Weighted cluster bounds for the extended Hubbard model on the trimerized chain at n = 1

Spin-½ electrons move on an infinite one-dimensional lattice with sites A, B and C in each cell. Each cell's bonds, with the far end's cell offset in brackets, are of two types:
  α (in trimers): A–B, B–C, with t = 1, V = 1
  β (between trimers): C–A(1), with t = 0.8, V = 0.8
Each site has two bonds.

  H = Σ_bonds [−t T_ij + V q_i q_j] + Σ_sites (U/2) q_i²,

with T_ij = Σ_σ (c†_iσ c_jσ + h.c.) and q_i = n_i − 1. Here U = 8. There is n = 1 electron per site, and e is the ground-state energy per site. How well do clusters of 2 to 7 sites bound e from below?

Bounds are rounded outwards (lower ones down, upper ones up), and levels are rounded down unless marked “about”. Unless stated otherwise, gaps and percentages come from the printed numbers.

Single bonds. Sharing each site's terms equally among its bonds writes H as a sum of two-site operators h.
  α, 2 per cell (1 = A, 2 = B): h = −T_12 + q_1 q_2 + 2(q_1² + q_2²). Its covalent and even ionic singlets form [[0, −2], [−2, 3]]. With N = 0 to 4 electrons the lowest levels are 5, 1, −1, 1 and 5.
  β, 1 per cell (1 = C, 2 = A): h = −0.8 T_12 + 0.8 q_1 q_2 + 2(q_1² + q_2²). Its covalent and even ionic singlets form [[0, −1.6], [−1.6, 3.2]]. The levels are 4.8, 1.2, 1.6 − 1.6√2 ≥ −0.6628, 1.2 and 4.8.
The minima add, so e ≥ [2 × (−1) − 0.6628]/3 = −0.8876.

Upper bounds come from trial states. Uncorrelated sites, filled at random so as to minimize just the on-site terms, have energy 0. A Hartree–Fock state in a doubled cell (local spins up to 0.47, hardly any net spin) gives e ≤ −0.24486. Matrix-product states of bond dimension 16, 40 and 100 give e ≤ −0.32428, −0.32466 and −0.32471. A gap is the distance from a lower bound to −0.32471, relative to the energy 0.32471 gained over the uncorrelated sites.

Anderson's clusters. Averaging a ground state over the lattice's symmetries keeps its energy and gives equivalent terms equal means. The equivalent sites are A ~ C. So if a cluster operator h has the same total coefficient, for each type of term, as one cell of H, then 3e = ⟨h⟩, which is at least the lowest level λ of h over all sectors of particle number and Sᶻ. Particle–hole symmetry makes a chemical potential unnecessary. A cluster's means refer to the lowest state of h, or to a mixture if there are several. The table gives the lower bound on e when each total is shared equally, and when the shares are optimized. Sites are named by position, so B1 is site B of cell 1.
row | sites | bonds | largest sector | equal weights | optimized | gap | seconds
(a) | B0 C0 A1 | 1α 1β | 9 | −0.69675 | −0.50729 | 56% | <0.1
(b) | B0 C0 A1 B1 | 2α 1β | 36 | −0.50404 | −0.50404 | 55% | <0.1
(c) | A0 B0 C0 A1 B1 | 3α 1β | 100 | −0.41487 | −0.34080 | 5.0% | 0.1
(d) | A0 B0 C0 A1 B1 C1 | 4α 1β | 400 | −0.45114 | −0.33761 | 4.0% | 0.2
(e) | B0 C0 A1 B1 C1 A2 B2 | 4α 2β | 1225 | −0.40683 | −0.33212 | 2.3% | 1
With equal weights (d) loses to some smaller cluster. Optimized, (c) with 5 sites beats every equal-weight row.

Number the sites as listed, from 1. Row (a) has bonds α 12, β 23. Its optimized weights round to
  h = −2 T_12 − 0.8 T_23 + 8.01 q_2² − 0.01 q_3² + 4 q_1² + 2 q_1 q_2 + 0.8 q_2 q_3.
With 0, 1, 2, … electrons the lowest levels are about 14.80, 3.21, −1.518, −1.522, −1.518, 3.21, 14.80. The proved minimum gives e ≥ −1.52236/3 ≥ −0.50746. A separate certificate, not shown, has less rounded coefficients, and its own minimum over all particle numbers gives −0.50729.

Row (c) has bonds α 12 23 45, β 34. Its optimized weights round to
  h = −0.63 T_12 − T_23 − 0.37 T_45 − 0.8 T_34 + 0.1 q_1² + 5.23 q_3² + 2.67 q_4² + 4.05 q_2² − 0.05 q_5² − 0.31 q_1 q_2 + 2.29 q_2 q_3 + 0.02 q_4 q_5 + 0.8 q_3 q_4.
The levels are about 14.80, 5.99, 1.78, −0.77, −1.023, −1.022, −1.023, −0.77, 1.78, 5.99, 14.80. The proved minimum gives e ≥ −1.02306/3 = −0.34102. A separate certificate with less rounded coefficients gives −0.34080.

Row (d) has bonds α 12 23 45 56, β 34. Its optimized weights round to
  h = −0.64(T_12 + T_56)/2 − 1.36(T_23 + T_45)/2 − 0.8 T_34 + 0.02(q_1² + q_6²)/2 + 7.98(q_3² + q_4²)/2 + 4(q_2² + q_5²)/2 − 0.44(q_1 q_2 + q_5 q_6)/2 + 2.44(q_2 q_3 + q_4 q_5)/2 + 0.8 q_3 q_4.
The levels are about 14.80, 7.87, 2.86, 0.87, −0.92, −0.96, −1.013, −0.96, −0.92, 0.87, 2.86, 7.87, 14.80. The proved minimum gives e ≥ −1.01283/3 = −0.33761.

Row (e) has bonds α 12 34 45 67, β 23 56. In its certificate, h is the sum over rows of the coefficient times the average of the operators.
operators | equal share | mean at equal shares (uncertified) | optimized coefficient, rounded
T_ij on α bonds, total −2:
  T_12, T_67 | 1/2 | 1.11 | −0.3
  T_34, T_45 | 1/2 | 0.84 | −1.7
q_i² on A and C, total 8:
  q_2², q_6² | 1/2 | 0.10 | 1.77
  q_3², q_5² | 1/2 | 0.08 | 6.23
q_i² on B, total 4:
  q_1², q_7² | 2/3 | 0.09 | −0.03
  q_4² | 1/3 | 0.13 | 4.03
q_i q_j on α bonds, total 2:
  q_1 q_2, q_6 q_7 | 1/2 | −0.09 | −0.33
  q_3 q_4, q_4 q_5 | 1/2 | −0.06 | 2.33
The terms that leave no choice add −0.8(T_23 + T_56)/2 + 0.8(q_2 q_3 + q_5 q_6)/2.
The levels are about 14.80, 7.81, 3.49, 0.60, −0.25, −0.967, −0.998, −0.996, −0.998, −0.967, −0.25, 0.60, 3.49, 7.81, 14.80. The proved minimum gives e ≥ −0.99765/3 = −0.33255. A separate certificate with less rounded coefficients gives −0.33212. Equal weights let ⟨T_12⟩ exceed ⟨T_34⟩ by 0.27, and the optimum brings both to about 0.73.

Reweighting (e) gains 0.07471, or 91% of its gap at equal weights. By the unrounded bounds of separate runs, reweighting only q_i² gives 39% of that gain, only T_ij gives 11% and only q_i q_j gives 3%. Reweighting all but q_i² gives 27%, all but T_ij gives 75% and all but q_i q_j gives 99%.

The gap 0.00741 of (e) splits among the terms of H by the difference of their uncertified means:
term | coefficient per site | mean in the bound | in the best trial state | part of the gap
T_ij on α bonds | −2/3 | 0.72864 | 0.71207 | 0.0110
T_ij on β bonds | −4/15 | 0.51828 | 0.49738 | 0.0056
q_i² on A and C | 8/3 | 0.07601 | 0.07337 | −0.0070
q_i² on B | 4/3 | 0.09529 | 0.09281 | −0.0033
q_i q_j on α bonds | 2/3 | −0.04636 | −0.04521 | 0.0008
q_i q_j on β bonds | 4/15 | −0.02616 | −0.02487 | 0.0003

Result: −0.33212 ≤ e ≤ −0.32471, a gap of 2.3%. The lower bound comes from the separate certificate for row (e). The best mean-field energy found, −0.24486, is too high by 0.07985 to 0.08726.